Casimir bounds for Cr₇Fe₇ as a ring of 7 with a dangling site on each vertex

Sites 1…7 are Cr³⁺ (s = 3/2); sites 8…14 are Fe³⁺ (s = 5/2). H = Σ J Sᵢ·Sⱼ over 14 bonds (model values, cm⁻¹):
J = 30 on 1–8, 2–9, 3–10, 4–11, 5–12, 6–13, 7–14
J = 8 on 1–2, 1–7, 2–3, 3–4, 4–5, 5–6, 6–7
Bound E₀, the lowest of its 4.6×10⁹ energies, by splitting H into solvable pieces.

Bounds are rounded outwards (lower ones down, upper ones up). Gaps, the slack and its shares come from the printed numbers.

If H is a sum of pieces, E₀ is at least the sum of their lowest eigenvalues. S(A) sums the spins on the sites A, so S(A)² = Σ s(s+1) + 2Σ Sᵢ·Sⱼ. Two such spins of sizes a and b, coupled to c (written a ⊗ b → c), have S(A)·S(B) = [c(c+1) − a(a+1) − b(b+1)]/2. Images are under the 14 symmetries generated by (2 7)(3 6)(4 5)(9 14)(10 13)(11 12) and (1 2 3 4 5 6 7)(8 9 10 11 12 13 14).

Minimizing each bond, E₀ ≥ −7×8×(3/2)×(3/2 + 1) − 7×30×(3/2)×(5/2 + 1) = −1312.5. That would need S₁·S(2,7,8) = −2×3.75 − 5.25 = −12.75, below its minimum −9.75.

A star is a site with some of its neighbours. A linear program shares the couplings among stars:
  4 S₁·S(2,8) ≥ −4×(3/2)×(4 + 1) = −30 [14 images]
  22 S₁·S₈ ≥ −22×(3/2)×(5/2 + 1) = −115.5; likewise S₂·S₉, S₃·S₁₀, S₄·S₁₁, S₅·S₁₂, S₆·S₁₃ and S₇·S₁₄
Pairs in several pieces get their full J: 2×4 = 8 on 1–2; 22 + 2×4 = 30 on 1–8 (and pairs equivalent by symmetry). So E₀ ≥ −14×30 − 7×115.5 = −1228.5.

Any state's mean energy bounds E₀ from above. A collinear state with 2, 4, 6, 7, 8, 10, 12 down frustrates 6–7 and gives −7×112.5 − 6×18 + 18 = −877.5. In a coupled state Sᵢ acts as gᵢS(A) (projection theorem), with g = 1 at first. Joining A to B adds the energy K times the product S(A)·S(B), where K = Σ J gᵢgⱼ over the bonds between them:
  S₇ with S₁₄, 3/2 ⊗ 5/2 → 1: product (2 − 3.75 − 8.75)/2 = −5.25, K = 30, energy −157.5; g scales by (3.75 − 5.25)/2 = −3/4 and 7/4.
  S₂ with S₉, 3/2 ⊗ 5/2 → 1: product (2 − 3.75 − 8.75)/2 = −5.25, K = 30, energy −157.5; g scales by (3.75 − 5.25)/2 = −3/4 and 7/4.
  S₄ with S₁₁, 3/2 ⊗ 5/2 → 1: product (2 − 3.75 − 8.75)/2 = −5.25, K = 30, energy −157.5; g scales by (3.75 − 5.25)/2 = −3/4 and 7/4.
  S₆ with S₁₃, 3/2 ⊗ 5/2 → 1: product (2 − 3.75 − 8.75)/2 = −5.25, K = 30, energy −157.5; g scales by (3.75 − 5.25)/2 = −3/4 and 7/4.
  S(4,11) with S(6,13), 1 ⊗ 1 → 2: product (6 − 2 − 2)/2 = 1, K = 0, energy 0; g scales by 1/2 and 1/2.
  S₁ with S₈, 3/2 ⊗ 5/2 → 1: product (2 − 3.75 − 8.75)/2 = −5.25, K = 30, energy −157.5; g scales by (3.75 − 5.25)/2 = −3/4 and 7/4.
  S₅ with S₁₂, 3/2 ⊗ 5/2 → 1: product (2 − 3.75 − 8.75)/2 = −5.25, K = 30, energy −157.5; g scales by (3.75 − 5.25)/2 = −3/4 and 7/4.
  S(2,9) with S(7,14), 1 ⊗ 1 → 2: product (6 − 2 − 2)/2 = 1, K = 0, energy 0; g scales by 1/2 and 1/2.
  S(1,8) with S(2,7,9,14), 1 ⊗ 2 → 1: product (2 − 2 − 6)/2 = −3, K = 2×8×(−3/4)×(−3/8) = 4.5, energy −13.5; g scales by (2 − 3)/2 = −1/2 and 3/2.
  S(4,6,11,13) with S(5,12), 2 ⊗ 1 → 1: product (2 − 6 − 2)/2 = −3, K = 2×8×(−3/4)×(−3/8) = 4.5, energy −13.5; g scales by (6 − 3)/2 = 3/2 and −1/2.
  S₃ with S₁₀, 3/2 ⊗ 5/2 → 1: product (2 − 3.75 − 8.75)/2 = −5.25, K = 30, energy −157.5; g scales by (3.75 − 5.25)/2 = −3/4 and 7/4.
  S(3,10) with S(4,5,6,11,12,13), 1 ⊗ 1 → 1: product (2 − 2 − 2)/2 = −1, K = 8×(−3/4)×(−9/16) = 3.375, energy −3.375; g scales by 1/2 and 1/2.
  S(1,2,7,8,9,14) with S(3,4,5,6,10,11,12,13), 1 ⊗ 1 → 0: product (0 − 2 − 2)/2 = −2, K = 8×(−9/16)×(−3/8) + 8×(−9/16)×(−9/32) = 189/64, energy −189/32.
So E₀ ≤ −7×157.5 − 2×13.5 − 3.375 − 189/32 = −36441/32, with S = 0.

method | certified E₀ | relative gap to −1164.1
14 bonds | ≥ −1312.5 | 13%
+ 28 stars | ≥ −1228.5 | 5.5%
+ mixtures of S(A)², S(B)², S(A)·S(B) on pairs, ≤ 6 connected sites, stars or bicliques (0.1 s) | ≥ −1225.8 | 5.3%
SDP, ⟨O†O⟩ ≥ 0 for O linear in the spins (10 moments, <0.1 s) | ≥ −1392.2 | 20%
SDP, O quadratic (344 moments, 0.5 s) | ≥ −1166.7 | 0.22%
collinear | ≤ −877.5 | 25%
coupled | ≤ −1138.7 | 2.2%
matrix-product state (80 multiplets kept, S = 0, 3 s) | ≤ −1164.1 | 0

Uncertified ⟨Sᵢ·Sⱼ⟩, averaged over images, in the matrix-product state (coupled state in brackets): −1.39 (−0.65) on 1–2, −5.17 (−5.25) on 1–8. The last split's slack, −1164.1 + 1228.5 = 64.4, divides among its pieces by how far their means in that state (from unrounded correlations) exceed their minima:
piece | mean | minimum | share with images
4 S₁·S(2,8) | −26.25 | −30 | 82%
22 S₁·S₈ | −113.82 | −115.5 | 18%